An acceptor in a spherical valence band

The Luttinger parameters are γ₁ = 1 and γ₂ = γ₃ = 0.2. With spin-3/2 matrices J, in effective atomic units, H = 0.75p² − 0.2(p·J)² − 1/r. Enclose E, the second level with total angular momentum F = 5/2 and odd parity, in the 3D continuum.

Bounds are rounded outwards (lower ones down, upper ones up), and each ε up to which W ≥ 0 is proved is rounded down. Gaps and percentages come from the printed numbers.

The bands' inverse masses are 0.6 and 1.4. The kinetic energy is ½p·Gp for a 12×12 matrix G, whose symmetric choice has eigenvalues 0.2 (×4), 1.2 (×6) and 2 (×2). The momenta commute, so 0.4iε_abc J_c can be added to G_ab for free, which makes them 0.6 (×10) and 3 (×2).

The kinetic energy is at least 0.3p², and the sector's second Coulomb level has n = 3, so E ≥ −1/(2·0.6·3²) ≥ −0.09260.

To prove E ≥ ε, show that H − ε has at most one negative eigenvalue. For a share t of the kinetic energy, write H − ε = [t(p² + λ²)/2 − 1/r] + W. The bracket is diagonal in the Sturmians, which are Coulomb functions with the common exponent λ and ⟨1/r⟩ = 1. Its entries are tλn − 1, with n = radial nodes + ℓ + 1, so only the first few are negative. W is a sum of squares ‖Xψ‖². Projecting each Xψ on a few Sturmians can only lower it, and leaves a finite matrix (Bazley–Fox).

Take t = 0.59, λ = 0.49 and ε = −0.07083, so that W = ½p·(G − 0.59)p + 0.0000005. Drop the last term, which is positive. Let c₁ to c₈ be ψ's coefficients on (nℓ) = 2p, 3p, 4p, 4f, 5p, 5f, 6p, 6f. The bracket is nonnegative on all others, and on these it gives
  −0.4218c₁² − 0.1327c₂² + 0.1564c₃² + 0.1564c₄² + 0.4455c₅² + 0.4455c₆² + 0.7346c₇² + 0.7346c₈².
Projected on n ≤ 5, the term in p·(G − t)p adds
  0.2358(c₁ + 0.4549c₂ − 0.1142c₃ + 1.124c₄ − 0.2019c₅ + 0.4967c₆ − 0.1068c₇ + 0.2107c₈)²
  + 0.2730(c₂ + 0.4442c₃ − 0.07752c₄ − 0.4438c₅ + 1.092c₆ − 0.2348c₇ + 0.4632c₈)²
  + 0.2529(c₃ − 0.1745c₄ + 0.007665c₅ − 0.002007c₆ − 0.5287c₇ + 1.043c₈)²
  + 0.01564(c₄ + 0.2396c₆ − 0.05371c₈)²
  + 0.004555(c₅ − 0.2618c₆ + (2√7/7)c₇ − (72√7/343)c₈)²
  + 0.01235(c₆ + (√2/3)c₈)²
  + 0.001225(c₇)²
  + 0.009275(c₈)².
The sum has the diagonal −0.186, 0.189, 0.466, 0.479, 0.513, 0.843, 0.827, 1.09. Eliminating c₈ down to c₁ gives the pivots 1.09, 0.798, 0.813, 0.483, 0.462, 0.337, 0.013, −0.386. With only one negative pivot, E ≥ −0.07083.

Now every square is projected on n ≤ N + 1. The upper bound is Rayleigh–Ritz's on n ≤ N, with its own λ, and both are checked in interval arithmetic.
N | functions | λ | t | lower | upper | gap/binding | seconds, given λ
3 | 2 | 0.5 | 0.565 | −0.0707 | −0.051 | 0.29 | 0.2
4 | 4 | 0.45 | 0.59 | −0.0698 | −0.0577 | 0.18 | 0.1
6 | 8 | 0.45 | 0.598 | −0.06740 | −0.06664 | 0.011 | 0.2
8 | 12 | 0.45 | 0.59 | −0.06714 | −0.066955 | 0.0028 | 0.2
11 | 18 | 0.8 | 0.2 | −0.067020 | −0.0670035 | 2.5e-4 | 0.2
15 | 26 | 0.8 | 0.2 | −0.0670098 | −0.06700700 | 4.2e-5 | 0.2
21 | 38 | 1 | 0.13 | −0.06700746 | −0.067007227 | 3.5e-6 | 0.2
29 | 54 | 1.2 | 0.093 | −0.067007274 | −0.067007252 | 3.3e-7 | 0.2
The binding energy obeys 0.067007252 ≤ −E ≤ 0.067007274, and relative gaps use its lower end. The earlier lower bounds fall short of the best upper one by 38% (heaviest mass) and 5.7% (the worked projection).

At N = 15 and λ = 0.8, a small t leaves more Sturmians with tλn < 1, and a large t makes W ≥ 0 fail sooner:
t | 1/(tλ) | W ≥ 0 is proved up to ε = | lower
0.02 | 62.5 | −0.00640 | none found
0.05 | 25.0 | −0.01600 | none found
0.1 | 12.5 | −0.03200 | −0.0670112
0.2 | 6.25 | −0.06400 | −0.0670098
0.39 | 3.21 | −0.12480 | −0.1249

The best Ritz function's moments (uncertified) are ⟨1/r⟩ ≈ 0.134, ⟨r⟩ ≈ 10.1 and ⟨p²⟩ ≈ 0.195. The weights of ℓ = 1 and 3 are 0.8696 and 0.1304.

Other levels, bounded the same way:
sector | level | lower | upper | level − E ≥ | ≤
F = 3/2, even | 1 | −0.585421 | −0.585404 | −0.518414 | −0.518396
F = 3/2, odd | 1 | −0.196923 | −0.196917 | −0.129916 | −0.129909
F = 5/2, even | 1 | −0.086148 | −0.086146 | −0.019141 | −0.019138
F = 5/2, odd | 1 | −0.140356 | −0.140349 | −0.073349 | −0.073341

Varying a factor on γ₂ and γ₃:
factor | binding at least | at most
0.3 | 0.055555 | 0.055556
0.6 | 0.058335 | 0.058336
0.9 | 0.064217 | 0.064218
1 | 0.067007 | 0.067008